The band edge of a layered potential

(a) A particle on the line has H = −d²/dx² + V (ħ²/2m = 1). V is periodic, and each period has layers of widths w = (1, 1, 1/4) and heights h = (0, 2, 3). Enclose the bottom E₀ of the spectrum.
(b) As in (a), with h = (0, 4, 3).
(c) As in (a), with h = (0, 16, 3).

Bounds are rounded outwards (lower ones down, upper ones up), the free gap is rounded down, and the rank-one test's sum is rounded up. Percentages come from the rounded numbers as printed.

(a) The bottom belongs to a periodic function, and H ≥ V + W′ − W² for any W. The mean of V is μ = (2 + 3/4)/(9/4) = 11/9, an upper bound. With W′ = μ − V, W passes the interfaces at 0, 11/9, 4/9, 0 plus a constant, so centring it gives E₀ ≥ 11/9 − (11/18)² = 275/324 > 0.84876.

On one period −d²/dx² ≥ Δ(1 − |1⟩⟨1|), with Δ ≤ 4π²/(Σw)², the free gap, and |1⟩ the normalized constant. By Cauchy–Schwarz, H ≥ E if E < Δ and Σw/(h + Δ − E) ≤ Σw/Δ. Here 64π²/81 > 15/2 = Δ, and E = 21/20 passes the rank-one test: 20/129 + 20/169 + 5/189 ≤ 0.29984 ≤ 3/10. So E₀ ≥ 21/20 = 1.05.

For an upper bound let g be periodic with mean zero and g″ = V − μ, so that ∫Vg = −∫g′². At depth t in each layer, the first-order correction is
  g = −1/108 + 2t/3 − 11t²/18: ∫g′² = 31/243, ∫g² = 109/6480
  g = 5/108 − 5t/9 + 7t²/18: ∫g′² = 19/243, ∫g² = 263/19440
  g = −13/108 + 2t/9 + 8t²/9: ∫g′² = 13/243, ∫g² = 127/77760
In all ∫g′² = 7/27, ∫g² = 829/25920 and ∫(V − μ)g² = −26/3645. So 1 + g gives E₀ ≤ 11/9 + (−7/27 − 26/3645)/(9/4 + 829/25920) < 1.10549.

So 1.05000 ≤ E₀ ≤ 1.10549, a gap of 47% of the depth below V's mean (0.117). Numerically (uncertified) E₀ ≈ 1.105369. On the same scale the lower bounds 0.84876 and 1.05000 miss it by 219% and 47%, and the upper bounds 1.22223 and 1.10549 by 100% and 0.10%.

(b) The mean of V is μ = (4 + 3/4)/(9/4) = 19/9, an upper bound. With W′ = μ − V, W passes the interfaces at 0, 19/9, 2/9, 0 plus a constant, so centring it gives E₀ ≥ 19/9 − (19/18)² = 323/324 > 0.9969.

Here 64π²/81 > 15/2 = Δ, and E = 13/8 passes the rank-one test: 8/47 + 8/79 + 2/71 ≤ 0.29965 ≤ 3/10. So E₀ ≥ 13/8 = 1.625.

At depth t in each layer, the first-order correction is
  g = 17/216 + t − 19t²/18: ∫g′² = 91/243, ∫g² = 1501/25920
  g = 5/216 − 10t/9 + 17t²/18: ∫g′² = 79/243, ∫g² = 4247/77760
  g = −31/216 + 7t/9 + 4t²/9: ∫g′² = 193/972, ∫g² = 427/311040
In all ∫g′² = 97/108, ∫g² = 11809/103680 and ∫(V − μ)g² = −521/29160. So 1 + g gives E₀ ≤ 19/9 + (−97/108 − 521/29160)/(9/4 + 11809/103680) < 1.7237.

So 1.6250 ≤ E₀ ≤ 1.7237, a gap of 25% of the depth below V's mean (0.389). Numerically (uncertified) E₀ ≈ 1.72214. On the same scale the lower bounds 0.9969 and 1.6250 miss it by 186% and 25%, and the upper bounds 2.1112 and 1.7237 by 100% and 0.40%.

(c) The mean of V is μ = (16 + 3/4)/(9/4) = 67/9, an upper bound. With W′ = μ − V, W passes the interfaces at 0, 67/9, −10/9, 0 plus a constant, so centring it gives E₀ ≥ 67/9 − (77/18)² = −3517/324 > −10.86, no better than min V.

Here 64π²/81 > 15/2 = Δ, and E = 17/6 passes the rank-one test: 3/14 + 3/62 + 3/92 ≤ 0.2953 ≤ 3/10. So E₀ ≥ 17/6 > 2.83.

At depth t in each layer, the first-order correction is
  g = 131/216 + 3t − 67t²/18: ∫g′² = 1249/243, ∫g² = 22549/25920
  g = −25/216 − 40t/9 + 77t²/18: ∫g′² = 1489/243, ∫g² = 72767/77760
  g = −61/216 + 37t/9 − 20t²/9: ∫g′² = 3097/972, ∫g² = 1559/62208
In all ∫g′² = 1561/108, ∫g² = 189817/103680 and ∫(V − μ)g² = 8273/5832. So 1 + (2/3)g gives E₀ ≤ 67/9 + (−3122/243 + 8273/13122)/(9/4 + 189817/233280) < 3.46.

So 2.83 ≤ E₀ ≤ 3.46, a gap of 15% of the depth below V's mean (4.07). Numerically (uncertified) E₀ ≈ 3.374. On the same scale the lower bounds −10.86 and 2.83 miss it by 350% and 13%, and the upper bounds 7.45 and 3.46 by 100% and 2.1%.